Masses 1, 1 and 10 with charges 1, 2 and 1 in a 3D trap, at coupling 0.2

In the 3D continuum (ħ = 1), with no exchange symmetry imposed,
H = p₁²/2 + p₂²/2 + p₃²/20 + r₁²/2 + r₂² + r₃²/2 + 0.4/r₁₂ + 0.2/r₁₃ + 0.4/r₂₃.
Bound the lowest energy E.

Final and intermediate bounds are rounded outwards (lower ones down, upper ones up), with their coefficients rounded in the safe direction. Gaps come from the printed bounds.

1. No repulsion. Dropping the positive repulsion leaves independent oscillators, so E ≥ (3/2)(1 + √2 + √10/10) ≥ 4.095.

2. Tangents. By convexity in r², g/r ≥ 3g/(2d) − gr²/(2d³):
d = 1.7: 0.4/r₁₂ ≥ 0.3529 − 0.082r₁₂²/2
d = 1.5: 0.2/r₁₃ ≥ 0.2 − 0.060r₁₃²/2
d = 1.3: 0.4/r₂₃ ≥ 0.4615 − 0.183r₂₃²/2
The potential is then at least 1.0144 + Σ Kᵢⱼrᵢ·rⱼ/2, with K = [0.858, 0.082, 0.06; 0.082, 1.735, 0.183; 0.06, 0.183, 0.757].

3. A sum of squares. For symmetric B and the mass matrix M, Σ ‖(∇ⱼ + (Br)ⱼ)ψ‖²/(2mⱼ) ≥ 0 says that the kinetic energy plus r·BM⁻¹Br/2 is at least (3/2)Σ Bᵢᵢ/mᵢ. B = [0.91, 0.04, 0.05; 0.04, 1.31, 0.11; 0.05, 0.11, 2.69] leaves
K − BM⁻¹B = [0.02805, −0.00735, −0.00335; −0.00735, 0.01609, 0.00731; −0.00335, 0.00731, 0.01879],
which is diagonally dominant, hence nonnegative. Dropping it, E ≥ 1.0144 + (3/2)(0.91 + 1.31 + 2.69/10) ≥ 4.747.

4. A Gaussian trial state. In exp(−r·Cr/20), ⟨pᵢ²⟩ = 0.15Cᵢᵢ, and each Cartesian component has the covariance 5C⁻¹. A component of rᵢⱼ has the variance σ² = 5(C⁻¹ᵢᵢ + C⁻¹ⱼⱼ − 2C⁻¹ᵢⱼ), and ⟨1/rᵢⱼ⟩ = √(2/π)/σ. Take C = [9, 0, 1; 0, 13, 1; 1, 1, 26], whose leading minors are 9, 117, 3020, with C⁻¹ = [337, 1, −13; 1, 233, −9; −13, −9, 117]/3020.
Kinetic energy: 0.075(9 + 13 + 26/10) = 1.845
Trap: (15/2)(337 + 2·233 + 117)/3020 ≤ 2.2848
Repulsion: √(1208/π)·(0.4/√568 + 0.2/√480 + 0.4/√368) ≤ 0.9170
So E ≤ 1.845 + 2.2848 + 0.9170 ≤ 5.047.

Result: 4.747 ≤ E ≤ 5.047. The gap is 31.5% of the trial energy's rise above step 1, 0.952.

Second case. With no exchange symmetry imposed,
H = p₁²/2 + p₂²/2 + p₃²/20 + r₁²/2 + r₂² + r₃²/2 + 1/r₁₂ + 0.5/r₁₃ + 1/r₂₃.

1. No repulsion. As in the last case.

2. Tangents. By convexity in r², g/r ≥ 3g/(2d) − gr²/(2d³):
d = 1.8: 1/r₁₂ ≥ 0.8333 − 0.172r₁₂²/2
d = 1.6: 0.5/r₁₃ ≥ 0.4687 − 0.123r₁₃²/2
d = 1.5: 1/r₂₃ ≥ 1 − 0.297r₂₃²/2
The potential is then at least 2.302 + Σ Kᵢⱼrᵢ·rⱼ/2, with K = [0.705, 0.172, 0.123; 0.172, 1.531, 0.297; 0.123, 0.297, 0.58].

3. A sum of squares. B = [0.83, 0.08, 0.1; 0.08, 1.23, 0.2; 0.1, 0.2, 2.27] leaves
K − BM⁻¹B = [0.0087, 0.0052, 0.0013; 0.0052, 0.0077, −0.0024; 0.0013, −0.0024, 0.01471],
which is diagonally dominant, hence nonnegative. Dropping it, E ≥ 2.302 + (3/2)(0.83 + 1.23 + 2.27/10) ≥ 5.732.

4. A Gaussian trial state. Take C = [8, 1, 1; 1, 12, 3; 1, 3, 20], whose leading minors are 8, 95, 1822, with C⁻¹ = [231, −17, −9; −17, 159, −23; −9, −23, 95]/1822.
Kinetic energy: 0.075(8 + 12 + 20/10) = 1.65
Trap: (15/2)(231 + 2·159 + 95)/1822 ≤ 2.6510
Repulsion: √(728.8/π)·(1/√424 + 0.5/√344 + 1/√300) ≤ 2.0297
So E ≤ 1.65 + 2.6510 + 2.0297 ≤ 6.331.

Result: 5.732 ≤ E ≤ 6.331. The gap is 26.8% of the trial energy's rise above step 1, 2.236.

Third case. With no exchange symmetry imposed,
H = p₁²/2 + p₂²/2 + p₃²/20 + r₁²/2 + r₂² + r₃²/2 + 2/r₁₂ + 1/r₁₃ + 2/r₂₃.

1. No repulsion. As in the last case.

2. Tangents. By convexity in r², g/r ≥ 3g/(2d) − gr²/(2d³):
d = 2: 2/r₁₂ ≥ 1.5 − 0.25r₁₂²/2
d = 2: 1/r₁₃ ≥ 0.75 − 0.125r₁₃²/2
d = 1.7: 2/r₂₃ ≥ 1.7647 − 0.408r₂₃²/2
The potential is then at least 4.0147 + Σ Kᵢⱼrᵢ·rⱼ/2, with K = [0.625, 0.25, 0.125; 0.25, 1.342, 0.408; 0.125, 0.408, 0.467].

3. A sum of squares. B = [0.77, 0.13, 0.09; 0.13, 1.14, 0.3; 0.09, 0.3, 1.91] leaves
K − BM⁻¹B = [0.01439, −0.001, −0.00049; −0.001, 0.0165, −0.003; −0.00049, −0.003, 0.00409],
which is diagonally dominant, hence nonnegative. Dropping it, E ≥ 4.0147 + (3/2)(0.77 + 1.14 + 1.91/10) ≥ 7.166.

4. A Gaussian trial state. Take C = [7, 2, 2; 2, 11, 3; 2, 3, 14], whose leading minors are 7, 73, 939, with C⁻¹ = [145, −22, −16; −22, 94, −17; −16, −17, 73]/939.
Kinetic energy: 0.075(7 + 11 + 14/10) = 1.455
Trap: (15/2)(145 + 2·94 + 73)/939 ≤ 3.2429
Repulsion: √(375.6/π)·(2/√283 + 1/√250 + 2/√201) ≤ 3.5340
So E ≤ 1.455 + 3.2429 + 3.5340 ≤ 8.232.

Result: 7.166 ≤ E ≤ 8.232. The gap is 25.8% of the trial energy's rise above step 1, 4.137.